Effective mass along ∇x from the ground state's density, in a hexagonal lattice with plane group p6mm

In the infinite continuum, H = −∇² + (∇²√ρ)/√ρ has ground state √ρ, where

ρ = 1 + 0.15 C₁ − 0.08 C₂ + 0.25 C₃
C₁ = cos x + cos y + cos(x − y)
C₂ = cos 2x + cos 2y + cos(2x − 2y)
C₃ = cos 3x + cos 3y + cos(3x − 3y)

The coordinates are the phases of the reciprocal basis vectors, in which ∇² = ∂x² + ∂x∂y + ∂y². For small k along ∇x the lowest band is φ|k|². Bound φ = m/m*, which is also a mean-field condensate's superfluid fraction at this density.

Bounds are rounded outwards (lower ones down, upper ones up). Percentages come from the printed numbers.

For periodic u, the state √ρ exp(iκ(x + u)) has energy κ²J, where J = ⟨ρ|∇(x + u)|²⟩ is a mean over the cell. The best u is exact to order κ², so φ = min J. Subdividing the cell proves 0.3 ≤ ρ ≤ 1.97, so φ ≥ 0.3. By Cauchy–Schwarz, any conserved current also gives a lower bound. A uniform one gives φ ≥ 1/⟨1/ρ⟩ ≥ 0.84. At fixed x, ρ averages to 1 + 0.15 cos x − 0.08 cos 2x + 0.25 cos 3x, so the best u(x) gives the harmonic mean of that, φ ≤ 0.944.

Any u has a residual r = ∇·ρ∇(x + u), and correcting it would lower J by exactly ⟨r (−∇·ρ∇)⁻¹ r⟩. Replacing ρ there by its extremes puts the minimum between J − R/0.3 and J − R/1.97, where R = ⟨r (−∇²)⁻¹ r⟩. These 23 waves are needed, with −∇²f = tf:

wave | t | mean square
f₁ = sin x | 1 | 1/2
f₂ = sin y + sin(x − y) | 1 | 1
f₃ = sin 2x | 4 | 1/2
f₄ = sin 2y + sin(2x − 2y) | 4 | 1
f₅ = sin 3x | 9 | 1/2
f₆ = sin 3y + sin(3x − 3y) | 9 | 1
f₇ = sin(2x − y) + sin(x + y) | 3 | 1
f₈ = sin(3x − y) + sin(2x + y) | 7 | 1
f₉ = sin(3x − 2y) + sin(x + 2y) | 7 | 1
f₁₀ = sin(2x − 3y) − sin(x − 3y) | 7 | 1
f₁₁ = sin(4x − y) + sin(3x + y) | 13 | 1
f₁₂ = sin(4x − 3y) + sin(x + 3y) | 13 | 1
f₁₃ = sin(3x − 4y) − sin(x − 4y) | 13 | 1
f₁₄ = sin 4x | 16 | 1/2
f₁₅ = sin 4y + sin(4x − 4y) | 16 | 1
f₁₆ = sin(5x − 2y) + sin(3x + 2y) | 19 | 1
f₁₇ = sin(5x − 3y) + sin(2x + 3y) | 19 | 1
f₁₈ = sin(3x − 5y) − sin(2x − 5y) | 19 | 1
f₁₉ = sin 5x | 25 | 1/2
f₂₀ = sin 5y + sin(5x − 5y) | 25 | 1
f₂₁ = sin(6x − 3y) + sin(3x + 3y) | 27 | 1
f₂₂ = sin 6x | 36 | 1/2
f₂₃ = sin 6y + sin(6x − 6y) | 36 | 1

∇x·∇C₁ = −f₁ − 0.5 f₂, ∇x·∇C₂ = −2 f₃ − f₄ and ∇x·∇C₃ = −3 f₅ − 1.5 f₆. So u = 0 has r = −0.15 f₁ − 0.075 f₂ + 0.16 f₃ + 0.08 f₄ − 0.75 f₅ − 0.375 f₆ and R = 0.15²×(1/2)/1 + 0.075²×1/1 + 0.16²×(1/2)/4 + 0.08²×1/4 + 0.75²×(1/2)/9 + 0.375²×1/9 ≈ 0.06855, giving 0.771 ≤ φ ≤ 0.966, which gains nothing from below. Next vary u in f₁, f₂, f₅ and f₆.

−∇·(C₁∇f₁) = (1/4) f₂ + f₃ + (3/4) f₇
−∇·(C₂∇f₁) = (1/2) f₁ + (3/2) f₅ + f₉
−∇·(C₃∇f₁) = f₃ + (1/4) f₁₀ + (5/4) f₁₂ + 2 f₁₄
−∇·(C₁∇f₂) = (1/2) f₁ − (1/4) f₂ + f₄ + (3/4) f₇
−∇·(C₂∇f₂) = (1/2) f₂ + (3/2) f₆ + f₈ − f₁₀
−∇·(C₃∇f₂) = f₄ + (1/4) f₈ − (1/4) f₉ + (5/4) f₁₁ − (5/4) f₁₃ + 2 f₁₅
−∇·(C₁∇f₅) = 3 f₃ + (15/4) f₈ + (21/4) f₁₁ + 6 f₁₄
−∇·(C₂∇f₅) = (3/2) f₁ + 3 f₉ + 6 f₁₆ + (15/2) f₁₉
−∇·(C₃∇f₅) = (9/4) f₆ + (27/4) f₂₁ + 9 f₂₂
−∇·(C₁∇f₆) = 3 f₄ + (15/4) f₉ + (15/4) f₁₀ + (21/4) f₁₂ + (21/4) f₁₃ + 6 f₁₅
−∇·(C₂∇f₆) = (3/2) f₂ + 3 f₈ − 3 f₁₀ + 6 f₁₇ + 6 f₁₈ + (15/2) f₂₀
−∇·(C₃∇f₆) = (9/2) f₅ − (9/4) f₆ + (27/4) f₂₁ + 9 f₂₃

With coefficients c₁, c₂, c₅ and c₆, J = 1 + 0.15 c₁ + 0.15 c₂ + 0.75 c₅ + 0.75 c₆ + 0.48 c₁² + 0.075 c₁c₂ − 0.12 c₁c₅ + 0.9225 c₂² − 0.24 c₂c₆ + 4.5 c₅² + 1.125 c₅c₆ + 8.4375 c₆². Near its minimum, u = −0.16 f₁ − 0.08 f₂ − 0.08 f₅ − 0.04 f₆ has J ≈ 0.9367 and
r = 0.26 f₃ + 0.13 f₄ − 0.0042 f₅ − 0.0021 f₆ + 0.027 f₇ + 0.034 f₈ − 0.0145 f₉ + 0.0485 f₁₀ + 0.088 f₁₁ + 0.0815 f₁₂ + 0.0065 f₁₃ + 0.152 f₁₄ + 0.076 f₁₅ − 0.0384 f₁₆ − 0.0192 f₁₇ − 0.0192 f₁₈ − 0.048 f₁₉ − 0.024 f₂₀ + 0.2025 f₂₁ + 0.18 f₂₂ + 0.09 f₂₃.
Then R ≈ 0.0180 (its largest parts being 47% from f₃, 23% from f₄ and 8.4% from f₂₁), so 0.876 ≤ φ ≤ 0.928. The best u has the symmetry of ∇x·∇ρ, and all such waves up to a cutoff give:

symmetrized waves in u | J ≤ | φ ≥ | φ ≤ | width/(1 − φ) | time
10 with t ≤ 9 | 0.923 | 0.899 | 0.920 | 24% | 1 ms
22 with t ≤ 21 | 0.919 | 0.905 | 0.917 | 14% | 1 ms
51 with t ≤ 52 | 0.91457 | 0.91354 | 0.91441 | 1.0% | 1 ms
115 with t ≤ 124 | 0.914212 | 0.914177 | 0.914206 | 0.034% | 2 ms
254 with t ≤ 273 | 0.91419861 | 0.91419832 | 0.91419857 | 0.00029% | 4 ms

So 1.09385425 ≤ m*/m ≤ 1.09385456. Second order in ρ − 1 gives 1 − 0.06855, which is provably too high, by about 20% of 1 − φ.

Changing the modulation gives:

ρ | second order | certified φ
1 + 0.075 C₁ − 0.04 C₂ + 0.125 C₃ | 0.9829 | [0.9816, 0.9817]
1 − 0.075 C₁ + 0.04 C₂ − 0.125 C₃ | 0.9829 | [0.9830, 0.9831]
1 − 0.08 C₂ + 0.25 C₃ | 0.9483 | [0.9477, 0.9478]
1 + 0.15 C₁ + 0.25 C₃ | 0.9363 | [0.9330, 0.9331]
1 + 0.15 C₁ − 0.08 C₂ | 0.9783 | [0.9762, 0.9763]